Young-diagram inequalities for an SU(4) strip with four sites, three triangles and four pentagons per cell

For each n ∈ ℤ, the sites aₙ, bₙ, cₙ and dₙ have four states (colours), P swaps two sites, and

H = Σₙ [P(aₙ, bₙ) + P(bₙ, cₙ) + P(aₙ, cₙ) + P(aₙ, dₙ) + P(dₙ, cₙ₊₁) + P(bₙ, dₙ) + P(dₙ, bₙ₊₁) + 2 P(cₙ, aₙ₊₁)].

Bound the ground-state energy per cell, e, in exact rationals.

Bounds and percentage ranges are rounded outwards (lower ends down, upper ends up), but values after ≈ are rounded to the nearest. The gap and percentages come from the printed bounds.

Averaged over n, let x = ⟨P(aₙ, bₙ) + P(bₙ, cₙ)⟩/2, y = ⟨P(aₙ, cₙ)⟩, z = ⟨P(aₙ, dₙ) + P(dₙ, cₙ₊₁)⟩/2, u = ⟨P(bₙ, dₙ) + P(dₙ, bₙ₊₁)⟩/2 and v = ⟨P(cₙ, aₙ₊₁)⟩, so that e = 2x + y + 2z + 2u + 2v. A block here is two groups of sites, with one coupling inside each and one between them. The sum P(A) of all swaps in a group equals Σ(column − row) over the boxes of its Young diagram, which has at most four rows and is written by row lengths. The swaps across are P(A; B) = P(A ∪ B) − P(A) − P(B), and α⊗β → γ gives the diagrams of A, B and A ∪ B. A block's lowest level, averaged over its images under the lattice's symmetries, is a linear inequality on the means, and a linear program combines these.

Single bonds give x ≥ −1, y ≥ −1, z ≥ −1, u ≥ −1 and v ≥ −1, so e ≥ −2 − 1 − 2 − 2 − 2 = −9. Such blocks of three or four gain nothing in x, y, z, u and v alone.

Blocks of five sites:
- P(c₁, b₂, c₂, d₂; a₂) is least for [211]⊗[1] → [2111], at −5 + 2 = −3, so x + y + z + v ≥ −3 (the last optimum had −4).
- P(d₁, a₂, c₂, d₂; b₂) is least for [211]⊗[1] → [2111], at −5 + 2 = −3, so x + u ≥ −3/2 (was −2).
- P(a₁, b₁, b₂, c₂; d₁) is least for [211]⊗[1] → [2111], at −5 + 2 = −3, so z + u ≥ −3/2 (was −2).
Then e = (x + y + z + v) + (x + u) + (z + u) + v ≥ −3 − 3/2 − 3/2 − 1 = −7. An optimal point is x = −1/2, y = −1, z = −1/2, u = −1, v = −1. Such blocks of six gain nothing in x, y, z, u and v alone.

Bring in the uncoupled p = ⟨P(cₙ, dₙ) + P(dₙ, aₙ₊₁)⟩/2 and q = ⟨P(bₙ, aₙ₊₁) + P(cₙ, bₙ₊₁)⟩/2, which must cancel in the end:
- P(a₁, b₁, a₂, b₂; c₁, d₁) is least for [211]⊗[2] → [2211], at −5 + 2 − 1 = −4, tied with [22]⊗[11] → [2211], [22]⊗[2] → [222] and [31]⊗[11] → [3111], so x + y + z + 2u + v + p + q ≥ −4.
- 2P(a₁, b₁, b₂; c₁, d₁) − P(c₁, d₁) is least for [111]⊗[2] → [2111], at 2(−5 + 3 − 1) − 1 = −7, tied with [21]⊗[11] → [2111] and [21]⊗[2] → [221], so 2x + 2y + 2z + 4u − p + 2q ≥ −7.
- P(b₁, c₁, b₂, c₂, d₂; a₂) is least for [221]⊗[1] → [2211], at −5 + 2 = −3, tied with [311]⊗[1] → [3111], so x + y + z + v + q ≥ −3.
- 2P(b₁, a₂; c₁) − P(b₁, a₂) is least for [11]⊗[1] → [111], at 2(−3 + 1) − (−1) = −3, tied with [2]⊗[1] → [21], so 2x + 2v − q ≥ −3.
- 2P(c₁, d₁; a₁) − P(c₁, d₁) is least for [11]⊗[1] → [111], at 2(−3 + 1) − (−1) = −3, tied with [2]⊗[1] → [21], so 2y + 2z − p ≥ −3.
Then e = (5/18)(x + y + z + 2u + v + p + q) + (1/9)(2x + 2y + 2z + 4u − p + 2q) + (1/6)(x + y + z + v + q) + (2/3)(2x + 2v − q) + (1/6)(2y + 2z − p) + (z + u) + (2/9)v ≥ −10/9 − 7/9 − 1/2 − 2 − 1/2 − 3/2 − 2/9 = −119/18 ≈ −6.6111. An optimal point is x = −5/9, y = −1/2, z = −5/6, u = −2/3, v = −1, p = 1/3, q = −1/9.

Bring in the uncoupled r = ⟨P(aₙ, aₙ₊₁) + P(cₙ, cₙ₊₁)⟩/2 and t = ⟨P(cₙ, dₙ₊₁) + P(dₙ, aₙ₊₂)⟩/2, which must cancel in the end:
- 2P(c₁, a₂, b₂, c₂; d₁, d₂) + 3P(c₁, a₂, b₂, c₂) is least for [1111]⊗[11] → [2211], at 2(−5 + 6 + 1) + 3×(−6) = −14, tied with [1111]⊗[2] → [3111] and [211]⊗[2] → [2211], so 6x + 3y + 4z + 4u + 3v + 6p + 3q + 3r + 2t ≥ −14.
- 2P(a₂, c₂, d₂; c₁, b₂) − P(c₁, b₂) is least for [111]⊗[2] → [2111], at 2(−5 + 3 − 1) − 1 = −7, tied with [21]⊗[11] → [2111] and [21]⊗[2] → [221], so 4x + 2u + 2v − q + 2r + 2t ≥ −7.
- 3P(c₁, c₂, d₂; a₂) − P(c₁, c₂, d₂) is least for [111]⊗[1] → [1111], at 3(−6 + 3) − (−3) = −6, tied with [21]⊗[1] → [211] and [3]⊗[1] → [31], so 3y + 3z + 3v − p − r − t ≥ −6.
- 2P(c₁, b₂; d₂) − P(c₁, b₂) is least for [11]⊗[1] → [111], at 2(−3 + 1) − (−1) = −3, tied with [2]⊗[1] → [21], so 2u − q + 2t ≥ −3.
Then e = (18/97)(x + y + z + 2u + v + p + q) + (1/97)(6x + 3y + 4z + 4u + 3v + 6p + 3q + 3r + 2t) + (12/97)(2x + 2y + 2z + 4u − p + 2q) + (16/97)(x + y + z + v + q) + (9/194)(4x + 2u + 2v − q + 2r + 2t) + (56/97)(2x + 2v − q) + (12/97)(3y + 3z + 3v − p − r − t) + (96/97)(z + u) + (1/194)(2u − q + 2t) ≥ −72/97 − 14/97 − 84/97 − 48/97 − 63/194 − 168/97 − 72/97 − 144/97 − 3/194 = −635/97 ≈ −6.5464. An optimal point is x = −135/194, y = −37/97, z = −169/194, u = −61/97, v = −86/97, p = 25/97, q = −16/97, r = 27/97, t = −185/194.

All two-group blocks of up to six among seven consecutive sites (ordered a₁, b₁, c₁, d₁, a₂, …), with 15 unknowns, give e ≥ −999/155 ≈ −6.4452 from 13 inequalities, a separate certificate that is not printed. The uncoupled p, q, r and t were picked with hindsight, by trying subsets of the means in this program's certificate.

From above, take products of antisymmetrized blocks. A swap is −1 inside one, and between blocks its mean is the chance of equal colours. Periods of 1, 2 and 3 cells were searched.
- Single sites, repeated every cell: give colour 1 to a₁, colour 2 to b₁, colour 3 to c₁ and colour 4 to d₁. Then x = 0, y = 0, z = 0, u = 0 and v = 0, so e ≤ 0.
- Pairs, repeated every two cells: antisymmetrize b₁d₁ in colours {1, 2}, c₁a₂ in colours {1, 2}, b₂d₂ in colours {3, 4} and c₂a₃ in colours {3, 4}. Then x = (2×0 + 2×1/2)/4 = 1/4, y = 0, z = 0, u = (−2×1 + 2×0)/4 = −1/2 and v = −1, so e ≤ −5/2 = −2.5.
- Up to four sites, repeated every cell: antisymmetrize a₁b₁c₁d₁ in a singlet. Then x = −1, y = −1, z = (−1 + 1/4)/2 = −3/8, u = (−1 + 1/4)/2 = −3/8 and v = 1/4, so e ≤ −4.

Numerically, weighted clusters of 8 sites certify e ≥ −6.068 (0.8 s for the best cluster tried), and a matrix-product state of bond dimension 32 certifies e ≤ −5.249 (10 s). The gap between the rational bounds −999/155 (from all two-group blocks) and −4 is 2.45, about 33% of the best upper bound's depth below the infinite-temperature energy of 2.25. By the numerical bounds, the rational lower bound's own error is 15 to 49% of that gap.

The matrix-product state has x = −0.761, y = −0.550, z = −0.496, u = −0.556, v = −0.537, p = 0.151, q = 0.177, r = 0.185 and t = 0.127 (uncertified).

With coupling J on the v bonds, e = 2x + y + 2z + 2u + Jv. Keep to coupled pairs. Other blocks then matter too:
- 2P(b₁, d₁; a₁) − P(b₁, d₁) is least for [11]⊗[1] → [111], at 2(−3 + 1) − (−1) = −3, tied with [2]⊗[1] → [21], so 2x + 2z − u ≥ −3.

J | optimal x, y, z, u, v | e ≥
0 to 1 | −9/10, −1, −9/10, −3/5, −1/5 | −29/5 − (1/5)J
1 to 4 | −1/2, −1, −1/2, −1, −1 | −5 − J